Strictly correlated electrons in Ge⁸⁺ 1s² (2s,2p)⁸ (3s,3p)⁸ 3d⁶

In the continuum and atomic units, Ge⁸⁺ is given a spherical model density ρ by Slater's rules, with ζ rounded to two decimals. Each shell's radial distribution is ∝ r²ⁿ exp(−2ζr): 1s² has n = 1, ζ = 32 − 0.3 = 31.7; (2s,2p)⁸ has n = 2, ζ = (32 − 7·0.35 − 2·0.85)/2 → 13.93; (3s,3p)⁸ has n = 3, ζ = (32 − 7·0.35 − 8·0.85 − 2)/3 → 6.92; 3d⁶ has n = 3, ζ = (32 − 5·0.35 − 18)/3 → 4.08. Pairs at distance d repel with w = 1/d. V is the least mean repulsion of any plan, a joint distribution of the 24 positions with density ρ.

Bounds on V are rounded outwards (lower ones down, upper ones up), and percentages come from the printed numbers unless stated otherwise. Lieb and Oxford's integral is replaced by an upper bound, and each ⟨1/r⟩_k is rounded up.

Per electron, the shells have
shell | ⟨1/r⟩ | ⟨r⟩ | ⟨r²⟩ | mean 1/d with itself and later shells
1s | 31.7 | 0.0473 | 0.00299 | 19.81, 6.820, 2.306, 1.360
2sp | 6.96 | 0.179 | 0.0387 | 5.061, 2.267, 1.357
3sp | 2.31 | 0.506 | 0.292 | 1.786, 1.263
3d | 1.36 | 0.858 | 0.841 | 1.053
The Hartree energy is U = ½∬ρρ/d ≈ 2·19.81 + 16·6.820 + 16·2.306 + 12·1.360 + 32·5.061 + 64·2.267 + 48·1.357 + 32·1.786 + 48·1.263 + 18·1.053 ≈ 710.9. The unrounded terms give 710.873, which is used below.

Lieb and Oxford's inequality gives V ≥ U − 1.68∫ρ^(4/3) ≥ U − 1.68·90 ≥ 559.

A simple plan puts electron k in the k-th concentric shell of unit charge, in a random direction. By Newton's theorem it sees the inner ones as central charges, so V ≤ Σ(k − 1)⟨1/r⟩_k ≤ 1·18.8 + 2·12.1 + 3·9.17 + 4·7.56 + 5·6.48 + 6·5.65 + 7·4.96 + 8·4.35 + 9·3.80 + 10·3.32 + 11·2.91 + 12·2.58 + 13·2.31 + 14·2.10 + 15·1.92 + 16·1.76 + 17·1.62 + 18·1.48 + 19·1.35 + 20·1.22 + 21·1.09 + 22·0.939 + 23·0.730 ≤ 648.

Upper bounds. The mean number N(r) within r is 1, 2, … at r = 0.0406, 0.0693, 0.0972, 0.121, 0.144, 0.166, 0.189, 0.216, 0.246, 0.282, 0.323, 0.367, 0.411, 0.455, 0.500, 0.546, 0.594, 0.648, 0.708, 0.779, 0.867, 0.984, 1.17. Cut ρ into 2400 thin shells of equal weight, deal them into 100 equally likely configurations, optimize each one's angles and rotate it at random. Placing electrons at N(r) = t, 1 + t, 2 + t, … for 0 < t < 1 gives V ≤ 587.81, the zigzag t, 2 − t, 2 + t, 4 − t, 4 + t, … gives 586.40, and annealing the deal gives 586.22 (28 s).

Lower bounds. Suppose w ≥ g = u(r) + u(r′) + Σ_{l≤L} K_l(r, r′) P_l(cos θ) at all radii and mutual angles θ, where each kernel K_l is positive semidefinite. Summed over all pairs and self-pairs, its term is a sum of squared multipole moments, which average at least those of ρ (zero for l > 0). So V ≥ 23∫ρu + ½∬ρρK₀ − ½Σ∫ρK_l(r, r). A semidefinite program finds g in 22 radial splines, and interval arithmetic checks it everywhere, lowering it slightly where needed. Gaps to the best plan are relative to U − V ≈ 125:
L | unknowns | V ≥ | gap | time | g at r = r′ = 0.37
0 | 253 | 456.51 | 104% | 11 s | 1.35
1 | 506 | 562.97 | 19% | 21 s | 1.91 + 0.83 cos θ
2 | 759 | 579.87 | 5.1% | 25 s | 2.07 + 1.07 cos θ + 0.34 P₂
3 | 1012 | 585.13 | 0.87% | 30 s | 2.18 + 1.25 cos θ + 0.55 P₂ + 0.17 P₃
4 | 1265 | 585.69 | 0.42% | 36 s | 2.22 + 1.34 cos θ + 0.66 P₂ + 0.25 P₃ + 0.06 P₄
6 | 1771 | 585.71 | 0.41% | 50 s | 2.22 + 1.34 cos θ + 0.67 P₂ + 0.26 P₃ + 0.06 P₄
Terms of g under 0.005 in size are left out.

So 585.71 ≤ V ≤ 586.22, and rounding outwards, −125.17 ≤ V − U ≤ −124.65. What follows is uncertified. In the best plan, multipole fluctuations account for 4% of the unrounded gap (l = 1), 7% (l = 2), 6% (l = 3), 5% (l = 4) and 2% (l = 5). The rest is any other l, w − g on the plan's pairs, and discretization. The point-charge-plus-continuum model of V − U, −1.451∫ρ^(4/3) + 0.005317∫|∇ρ|²/ρ^(4/3) ≈ −130.31 + 5.67 = −124.64, misses that bracket by at most 0.1% of U − V.

The bound's derivative approximates the Kantorovich potential v = δV/δρ; a trap −v would balance the repulsion. The last three columns are averages over the best plan, for an electron at r and for the count within r:
r | N(r) | ρ | v − v(1.5) | r² × outward force | distance to nearest neighbour | count's variance
0.017 | 0.19 | 6982 | 89.6 | 0.04 | 0.085 | 0.2
0.03 | 0.61 | 3201 | 87.1 | 0.20 | 0.077 | 0.2
0.1 | 3.11 | 313 | 68.9 | 2.38 | 0.10 | 0.2
0.16 | 5.74 | 139 | 56.5 | 4.56 | 0.15 | 0.7
0.22 | 8.16 | 57 | 47.1 | 6.66 | 0.18 | 1.1
0.31 | 10.69 | 20 | 36.8 | 9.21 | 0.25 | 0.5
0.42 | 13.19 | 10 | 28.0 | 11.84 | 0.33 | 1.0
0.54 | 15.88 | 5.8 | 21.1 | 14.25 | 0.42 | 1.0
0.67 | 18.39 | 3.0 | 15.7 | 16.30 | 0.50 | 0.7
0.85 | 20.83 | 1.2 | 10.2 | 18.30 | 0.64 | 0.3
1.3 | 23.41 | 0.12 | 2.18 | 21.06 | 0.96 | 0.4
1.5 | 23.76 | 0.040 | 0 | 21.51 | 1.1 | 0.2

How closely the rounded series for g follow w at r = r′ = 0.37 (rounded and not yet lowered, they can slightly exceed it):
θ | w | L = 1 | L = 2 | L = 4 | L = 6
15° | 10.35 | 2.71 | 3.41 | 4.35 | 4.37
30° | 5.22 | 2.63 | 3.21 | 3.88 | 3.89
45° | 3.53 | 2.50 | 2.91 | 3.26 | 3.26
60° | 2.70 | 2.33 | 2.56 | 2.68 | 2.68
75° | 2.22 | 2.12 | 2.21 | 2.23 | 2.22
90° | 1.91 | 1.91 | 1.90 | 1.91 | 1.91
105° | 1.70 | 1.70 | 1.66 | 1.70 | 1.70
120° | 1.56 | 1.50 | 1.49 | 1.56 | 1.56
150° | 1.40 | 1.19 | 1.36 | 1.39 | 1.40
180° | 1.35 | 1.08 | 1.34 | 1.35 | 1.35

Each program's dual is a relaxed pair distribution. In any plan 24 + 2⟨Σ_{i<j} P_l(cos θ)⟩ is a mean square, but these distributions need to keep it nonnegative only for l ≤ L:
l | L = 1 | L = 2 | L = 4 | L = 6 | plan
1 | 0.3 | 0.1 | 0.3 | 0.3 | 0.4
2 | −241 | 2.4 | 0.8 | 0.8 | 0.9
3 | 56 | −225 | 6 | 5 | 4
4 | 212 | 198 | 14 | 14 | 11
5 | −14 | 1.6 | −15 | 4 | 15
6 | −118 | 164 | 97 | 100 | 53